First hole band in a continuum model of twisted bilayer WS₂ at 2°, with a 40 meV bias

Take a moiré period of 9.1 nm and a mass of 0.4 mₑ, rounded so that a wave p = (h, j), in reciprocal vectors 60° apart, costs 61|p|² = 61(h² + hj + j²) meV. Summing over g = (1, 0), (−1, 1), (0, −1), and with illustrative couplings, one valley's holes see −30 Σ cos(g·r + 128°) + 20 in layer 1 and −30 Σ cos(g·r − 128°) − 20 in layer 2. Tunnelling out of layer 2 multiplies by −18 Σ exp(iq·r), over q = (−1/3, −1/3), (2/3, −1/3), (−1/3, 2/3). Bloch vector k has p = k + G + K in layer 1 and k + G − K in layer 2, with K = (1/3, 1/3). G is any reciprocal vector. With bands E₁(k) ≤ E₂(k) ≤ …, bound the first one's width W and the gap Δ = min E₂ − max E₁, and test whether the band is topological.

Bounds not marked as approximate are rounded outwards (lower ones down, upper ones up), scaled squared distances up and margins down. Percentages and bounds on W and Δ come from the printed numbers.

The potential is at least −109.2 and the tunnelling at most 54 in norm, so H ≥ 61|p|² − 163.2. Using that on the waves beyond a cutoff, in the Schur complement, gives a lower matrix to set against Ritz's. At Γ and ±K, combine each wave with its turns by 120°, which takes (1, 0) to (−1, 1), and by 240°, weighted by 1, ωᵐ and ω²ᵐ, with ω = exp(2πi/3). H conserves this rotation index m, and the waves with |p|² ≤ 1/3 give these small matrices:

k | m | layer: diagonal entry | size of coupling | lowest level ≤ | with more waves
Γ | 0 | 1: 61/3 + 20 − 30 cos 128° ≈ 58.803; 2: 61/3 − 20 − 30 cos 128° ≈ 18.803 | 36 | −2.37 | [−7.90, −7.89]
Γ | 1 | 1: 61/3 + 20 − 30 cos 248° ≈ 51.57; 2: 61/3 − 20 − 30 cos 248° ≈ 11.57 | 18 | 4.67 | [−8.24, −8.23]
Γ | 2 | 1: 61/3 + 20 − 30 cos 8° ≈ 10.625; 2: 61/3 − 20 − 30 cos 8° ≈ −29.375 | 18 | −36.28 | [−46.43, −46.42]
K | 0 | 1: 61/3 + 20 − 30 cos 128° ≈ 58.80; 2: −20 | 18√3 | −30.84 | [−49.81, −49.80]
K | 1 | 1: 61/3 + 20 − 30 cos 8° ≈ 10.63 | – | 10.63 | [−9.42, −9.41]
K | 2 | 1: 61/3 + 20 − 30 cos 248° ≈ 51.572 | – | 51.58 | [6.64, 6.65]
−K | 0 | 1: 20; 2: 61/3 − 20 − 30 cos 128° ≈ 18.80 | 18√3 | −11.78 | [−21.37, −21.36]
−K | 1 | 2: 61/3 − 20 − 30 cos 8° ≈ −29.37 | – | −29.37 | [−45.89, −45.88]
−K | 2 | 2: 61/3 − 20 − 30 cos 248° ≈ 11.572 | – | 11.58 | [−4.91, −4.90]

In the whole zone |k| ≤ 1/√3, and one lower matrix serves for all levels below −7 if the omitted waves lie higher:

waves | omitted waves at least | upper − lower for E₁ and E₂ at the corners
24 | 61(√(13/3) − 1/√3)² − 163.2 ≈ −25 | no bound
42 | 61(√(19/3) − 1/√3)² − 163.2 ≈ 66 | up to about 0.52
72 | 61(√(31/3) − 1/√3)² − 163.2 ≈ 261 | up to about 0.0036

The rotations and a mirror with complex conjugation leave 1/6 of the zone, a triangle with corners Γ = (0, 0), K′ = (2/3, −1/3) and K = (1/3, 1/3) (K′ is equivalent to −K). Cut it into cells, and let μ ≤ E₁ be the lower matrix's least eigenvalue. For any point c, μ − 61|k − c|² is concave in k, so its least value at the corners bounds the whole cell. With rounded entries, four triangles give E₁ ≥ −52.31:

corners | μ there | c | 61 × squared distance to c | least difference
Γ, (1/3, −1/6), (1/6, 1/6) | −46.43, −46.63, −48.03 | (0.17, 0.05) | 2.44, 2.34, 0.81 | −48.97
(1/6, 1/6), (1/3, −1/6), K | −48.03, −46.63, −49.81 | (0.33, 0.14) | 1.41, 5.68, 2.33 | −52.31
(1/3, −1/6), (1/2, 0), K | −46.63, −47.90, −49.81 | (0.33, 0.14) | 5.68, 1.51, 2.33 | −52.31
(1/3, −1/6), K′, (1/2, 0) | −46.63, −45.89, −47.90 | (0.48, −0.1) | 2.18, 2.79, 0.76 | −48.81

From above, freeze each cell's lowest state at its centre. Its energy is convex in k, so the corners prove E₁ ≤ −41.96:

corners | frozen state's energy there
Γ, (1/3, −1/6), (1/6, 1/6) | −44.43, −44.99, −45.89
(1/6, 1/6), (1/3, −1/6), K | −47.63, −42.06, −46.83
(1/3, −1/6), (1/2, 0), K | −41.96, −47.48, −46.93
(1/3, −1/6), K′, (1/2, 0) | −44.85, −43.74, −45.71

E₂ is bounded from below like E₁, after adding to the lower matrix a large multiple of the projector on the centre's lowest state, which has rank one. Conversely, E₁ ≤ −49.8005 at K, E₁ ≥ −45.8803 at −K and E₂ ≤ −21.3688 at −K, so Δ ≤ 24.5115 and W ≥ 3.9202. The slack is the distance to that, as a share of it. Now bisect the worst cell repeatedly, each half keeping its parent's bound if that is better. Here the corner values and distances aren't rounded.

triangles, at most | min E₁ ≥ | max E₁ ≤ | min E₂ ≥ | W ≤ | slack | time
4 | −52.20 | −41.96 | −21.81 | 10.24 | 161% | 0.1 s
16 | −49.83 | −45.30 | −21.37 | 4.53 | 16% | 0.7 s
64 | −49.8020 | −45.8790 | −21.3697 | 3.9230 | 0.071% | 1.8 s

So 3.9202 ≤ W ≤ 3.9230 and 24.5093 ≤ Δ ≤ 24.5115 meV. The band is isolated, with Δ/W ≥ 6.2, and has m = 2, 0 and 1 at Γ, K and −K. Up to sign, their sum is the Chern number modulo 3, so that is a multiple of 3, perhaps zero.

As the bias (half of which is added to layer 1, and half taken from the last layer) varies from its 40 meV, these are the lowest state's m and the least margin by which it lies below the next:

bias | Γ | K | −K
0 | 2, by 12 | 0, by 5.4 | 0, by 5.4
5 | 2, by 13 | 0, by 9.7 | 0, by 1.2
15 | 2, by 19 | 0, by 18 | 1, by 7.0
40 | 2, by 38 | 0, by 40 | 1, by 24
80 | 2, by 41 | 0, by 61 | 1, by 38

So bands 1 and 2 touch at −K between 5 and 15.